A sum of squares for the Hubbard model on a graph of five sites and eight bonds

The operator cᵢσ removes an electron of spin σ, with nᵢσ = c†ᵢσcᵢσ and nᵢ = nᵢ↑ + nᵢ↓. Summing over both spins, over all sites and over the bonds 1–2, 1–3, 2–3, 2–4, 2–5, 3–4, 3–5, 4–5, H = −Σ t(c†ᵢσcⱼσ + h.c.) + Σ U nᵢ↑nᵢ↓. There are N particles. Enclose the lowest eigenvalue E₀ for
  (a) t = −1; U = 4; N = 2
  (b) t = 1; U = −2; N = 4

Bounds are rounded outwards (lower ones down, upper ones up). Unless stated otherwise, percentages come from the rounded numbers as printed.

(a) The aim is to write the energy as a constant plus squares A†A, whose means cannot be negative. H is unchanged by complex conjugation, ↑ ↔ ↓ and the site permutations (2 3) and (4 5). Average the ground state over the group that these generate, and write ≃ between operators that then have equal means. Then H ≃ 8c†₁↑c₂↑ + 4c†₂↑c₃↑ + 16c†₂↑c₄↑ + 4c†₄↑c₅↑ + 4n₁↑n₁↓ + 8n₂↑n₂↓ + 8n₄↑n₄↓. Take
  A₁ = 3c₂↑ + 3c₃↑ + 6c₄↑ + 2c₅↑
    A₁†A₁ = 9n₂↑ + 9n₃↑ + 36n₄↑ + 4n₅↑ + (9c†₂↑c₃↑ + 18c†₂↑c₄↑ + 6c†₂↑c₅↑ + 18c†₃↑c₄↑ + 6c†₃↑c₅↑ + 12c†₄↑c₅↑ + h.c.) ≃ 18n₂↑ + 40n₄↑ + 18c†₂↑c₃↑ + 96c†₂↑c₄↑ + 24c†₄↑c₅↑
  A₂ = 11n₁↑ − 5n₂↑ + 8n₃↑ + 11c†₁↑c₂↑ + 3c†₁↑c₃↑ − 4c†₂↑c₁↑ + 8c†₃↑c₁↑ (a G condition, as squares of one-body operators are called)
    A₂†A₂ = 201n₁↑ + 146n₂↑ + 73n₃↑ − 247n₁↑n₂↑ + 103n₁↑n₃↑ − 80n₂↑n₃↑ + (141c†₁↑c₂↑ + 97c†₁↑c₃↑ + 33c†₂↑c₃↑ − n₁↑c†₂↑c₃↑ − 55n₂↑c†₁↑c₃↑ + 56n₃↑c†₁↑c₂↑ + h.c.) ≃ 201n₁↑ + 219n₂↑ + 476c†₁↑c₂↑ + 66c†₂↑c₃↑ − 144n₁↑n₂↑ − 80n₂↑n₃↑ − 2n₁↑c†₂↑c₃↑ + 2n₂↑c†₁↑c₃↑
  (Σn − 2) ≃ −2 + 2n₁↑ + 4n₂↑ + 4n₄↑, whose mean is 0
Let W = 10A₁†A₁ + A₂†A₂ − 100(Σn − 2), and compare it with the energy term by term:
operator | coefficient in W | in 60H
c†₁↑c₂↑ | 476 | 480
c†₂↑c₃↑ | 10·18 + 66 = 246 | 240
c†₂↑c₄↑ | 10·96 = 960 | 960
c†₄↑c₅↑ | 10·24 = 240 | 240
n₁↑n₁↓ | 0 | 240
n₂↑n₂↓ | 0 | 480
n₄↑n₄↓ | 0 | 480
n₂↑ | 10·18 + 219 − 100·4 = −1 | 0
n₄↑ | 10·40 − 100·4 = 0 | 0
n₁↑ | 201 − 100·2 = 1 | 0
n₁↑n₂↑ | −144 | 0
n₂↑n₃↑ | −80 | 0
n₂↑c†₁↑c₃↑ | 2 | 0
n₁↑c†₂↑c₃↑ | −2 | 0
1 | −100·(−2) = 200 | 0
So 60H ≃ W − 200 − n₁↑ + n₂↑ + 4c†₁↑c₂↑ − 6c†₂↑c₃↑ + 240n₁↑n₁↓ + 144n₁↑n₂↑ + 480n₂↑n₂↓ + 80n₂↑n₃↑ + 480n₄↑n₄↓ + 2n₁↑c†₂↑c₃↑ − 2n₂↑c†₁↑c₃↑. As ⟨W⟩ ≥ 0 and products of n's have means in [0, 1] and the other terms in [−½, ½], E₀ ≥ (−200 − 1 − 2 − 3 − 1 − 1)/60 = −52/15 ≥ −3.4667.

For an upper bound, fill the orbital (4, −4, −4, 3, 3) with both spins. Then γᵢⱼ = ⟨c†ᵢcⱼ⟩ for one spin is the sum of vᵢvⱼ/|v|² over the orbitals v, so γ₁₁ = γ₂₂ = γ₃₃ = γ₂₃ = 8/33, γ₄₄ = γ₅₅ = γ₄₅ = 3/22, γ₁₂ = γ₁₃ = −8/33, γ₂₄ = γ₂₅ = γ₃₄ = γ₃₅ = −2/11. By Wick's theorem, ⟨nᵢnⱼ⟩ = γᵢᵢγⱼⱼ − γᵢⱼ², without the last term for opposite spins, so ⟨n₁↑n₁↓⟩ = ⟨n₂↑n₂↓⟩ = ⟨n₃↑n₃↓⟩ = 64/1089, ⟨n₄↑n₄↓⟩ = ⟨n₅↑n₅↓⟩ = 9/484. This gives 8·(−8/33) + 4·(8/33) + 16·(−2/11) + 4·(3/22) = −10/3 from the hopping and 12·(64/1089) + 8·(9/484) = 310/363 from the interaction. So ⟨H⟩ = −300/121 ≤ −2.4793.

Hence −3.4667 ≤ E₀ ≤ −2.4793, a gap of 30% of the energy that the trial state gains by hopping (3.333). Numerically (uncertified) E₀ ≈ −3.0028, so the upper bound has 53% of the slack. Of the unrounded lower bound's slack in the ground state, in shares rounded to add up, the squares in turn hold 11%, 39%, and the leftover terms 50%.

(b) Average as before. Then H ≃ −8c†₁↑c₂↑ − 4c†₂↑c₃↑ − 16c†₂↑c₄↑ − 4c†₄↑c₅↑ − 2n₁↑n₁↓ − 4n₂↑n₂↓ − 4n₄↑n₄↓. Take
  A₁ = 4c₁↑ − 10c₂↑ + 3c₄↑ + 3c₅↑ + 2n₂↓c₂↑
    A₁†A₁ = 16n₁↑ + 100n₂↑ + 9n₄↑ + 9n₅↑ − 36n₂↑n₂↓ − (40c†₁↑c₂↑ − 12c†₁↑c₄↑ − 12c†₁↑c₅↑ + 30c†₂↑c₄↑ + 30c†₂↑c₅↑ − 9c†₄↑c₅↑ − 8n₂↓c†₁↑c₂↑ − 6n₂↓c†₂↑c₄↑ − 6n₂↓c†₂↑c₅↑ + h.c.) ≃ 16n₁↑ + 100n₂↑ + 18n₄↑ − 80c†₁↑c₂↑ + 48c†₁↑c₄↑ − 120c†₂↑c₄↑ + 18c†₄↑c₅↑ − 36n₂↑n₂↓ + 16n₂↑c†₁↓c₂↓ + 24n₂↑c†₂↓c₄↓
  A₂ = 6c†₁↑ + 11c†₂↑ + 10c†₃↑ + 8c†₄↑ + 8c†₅↑ + 3n₃↓c†₃↑
    A₂†A₂ = 385 − 36n₁↑ − 121n₂↑ − 100n₃↑ + 69n₃↓ − 64n₄↑ − 64n₅↑ − 69n₃↑n₃↓ − (66c†₁↑c₂↑ + 60c†₁↑c₃↑ + 48c†₁↑c₄↑ + 48c†₁↑c₅↑ + 110c†₂↑c₃↑ + 88c†₂↑c₄↑ + 88c†₂↑c₅↑ + 80c†₃↑c₄↑ + 80c†₃↑c₅↑ + 64c†₄↑c₅↑ + 18n₃↓c†₁↑c₃↑ + 33n₃↓c†₂↑c₃↑ + 24n₃↓c†₃↑c₄↑ + 24n₃↓c†₃↑c₅↑ + h.c.) ≃ 385 − 36n₁↑ − 152n₂↑ − 128n₄↑ − 252c†₁↑c₂↑ − 192c†₁↑c₄↑ − 220c†₂↑c₃↑ − 672c†₂↑c₄↑ − 128c†₄↑c₅↑ − 69n₂↑n₂↓ − 36n₂↑c†₁↓c₂↓ − 66n₂↑c†₂↓c₃↓ − 96n₂↑c†₂↓c₄↓
  A₃ = n₁↓c†₁↑
    A₃†A₃ = n₁↓ − n₁↑n₁↓ ≃ n₁↑ − n₁↑n₁↓
  A₄ = 4n₅↑ − 3n₅↓ + 2c†₄↑c₅↑ − 2c†₅↑c₄↑ (a G condition)
    A₄†A₄ = 4n₄↑ + 20n₅↑ + 9n₅↓ − 8n₄↑n₅↑ − 24n₅↑n₅↓ − (8c†₄↑c₅↑ + h.c.) ≃ 33n₄↑ − 16c†₄↑c₅↑ − 24n₄↑n₄↓ − 8n₄↑n₅↑
  A₅ = c†₁↑c₃↓ − 2c†₃↑c₂↓ + 5c†₃↑c₃↓ (a G condition)
    A₅†A₅ = 4n₂↓ + 26n₃↓ − n₁↑n₃↓ − 4n₂↓n₃↑ − 25n₃↑n₃↓ − (10c†₂↓c₃↓ − 10n₃↑c†₂↓c₃↓ + 5n₃↓c†₁↑c₃↑ − 2c†₁↑c†₂↓c₃↓c₃↑ + h.c.) ≃ 30n₂↑ − 20c†₂↑c₃↑ − n₁↑n₂↓ − 25n₂↑n₂↓ − 4n₂↑n₃↓ − 10n₂↑c†₁↓c₂↓ + 20n₂↑c†₂↓c₃↓ + 4c†₁↑c†₃↓c₂↓c₂↑
  (Σn − 4) ≃ −4 + 2n₁↑ + 4n₂↑ + 4n₄↑, whose mean is 0
Let W = 4A₁†A₁ + A₂†A₂ + 144A₃†A₃ + 12A₄†A₄ + 3A₅†A₅ − 85(Σn − 4):
operator | in W | in 72H
c†₁↑c₂↑ | 4·(−80) − 252 = −572 | −576
c†₂↑c₃↑ | −220 + 3·(−20) = −280 | −288
c†₂↑c₄↑ | 4·(−120) − 672 = −1152 | −1152
c†₄↑c₅↑ | 4·18 − 128 + 12·(−16) = −248 | −288
n₁↑n₁↓ | 144·(−1) = −144 | −144
n₂↑n₂↓ | 4·(−36) − 69 + 3·(−25) = −288 | −288
n₄↑n₄↓ | 12·(−24) = −288 | −288
n₁↑ | 4·16 − 36 + 144 − 85·2 = 2 | 0
c†₁↑c₄↑ | 4·48 − 192 = 0 | 0
n₂↑c†₁↓c₂↓ | 4·16 − 36 + 3·(−10) = −2 | 0
n₂↑ | 4·100 − 152 + 3·30 − 85·4 = −2 | 0
n₄↑ | 4·18 − 128 + 12·33 − 85·4 = 0 | 0
n₂↑c†₂↓c₄↓ | 4·24 − 96 = 0 | 0
n₂↑c†₂↓c₃↓ | −66 + 3·20 = −6 | 0
n₄↑n₅↑ | 12·(−8) = −96 | 0
n₁↑n₂↓ | 3·(−1) = −3 | 0
c†₁↑c†₃↓c₂↓c₂↑ | 3·4 = 12 | 0
n₂↑n₃↓ | 3·(−4) = −12 | 0
1 | 385 − 85·(−4) = 725 | 0
So 72H ≃ W − 725 − 2n₁↑ + 2n₂↑ − 4c†₁↑c₂↑ − 8c†₂↑c₃↑ − 40c†₄↑c₅↑ + 3n₁↑n₂↓ + 12n₂↑n₃↓ + 96n₄↑n₅↑ + 2n₂↑c†₁↓c₂↓ + 6n₂↑c†₂↓c₃↓ − 12c†₁↑c†₃↓c₂↓c₂↑. Thus E₀ ≥ (−725 − 2 − 2 − 4 − 20 − 1 − 3 − 6)/72 = −763/72 ≥ −10.5973.

For an upper bound, fill the orthogonal orbitals (2, 0, 0, −1, −1) and (1, 1, 1, 1, 1) with both spins. Then γ₁₁ = 13/15, γ₂₂ = γ₃₃ = γ₁₂ = γ₁₃ = γ₂₃ = γ₂₄ = γ₂₅ = γ₃₄ = γ₃₅ = 1/5, γ₄₄ = γ₅₅ = γ₄₅ = 11/30. By Wick's theorem, ⟨n₁↑n₁↓⟩ = 169/225, ⟨n₂↑n₂↓⟩ = ⟨n₃↑n₃↓⟩ = 1/25, ⟨n₄↑n₄↓⟩ = ⟨n₅↑n₅↓⟩ = 121/900. This gives −28·(1/5) − 4·(11/30) = −106/15 from the hopping and −2·(169/225) − 4·(1/25) − 4·(121/900) = −11/5 from the interaction. So ⟨H⟩ = −139/15 ≤ −9.2666.

Hence −10.5973 ≤ E₀ ≤ −9.2666, a gap of 19% of the energy that the trial state gains by hopping (7.067). Numerically E₀ ≈ −9.4901, so the lower bound has 83% of the slack. The squares hold 6%, 10%, 23%, 30%, 4%, and the leftover terms 27%.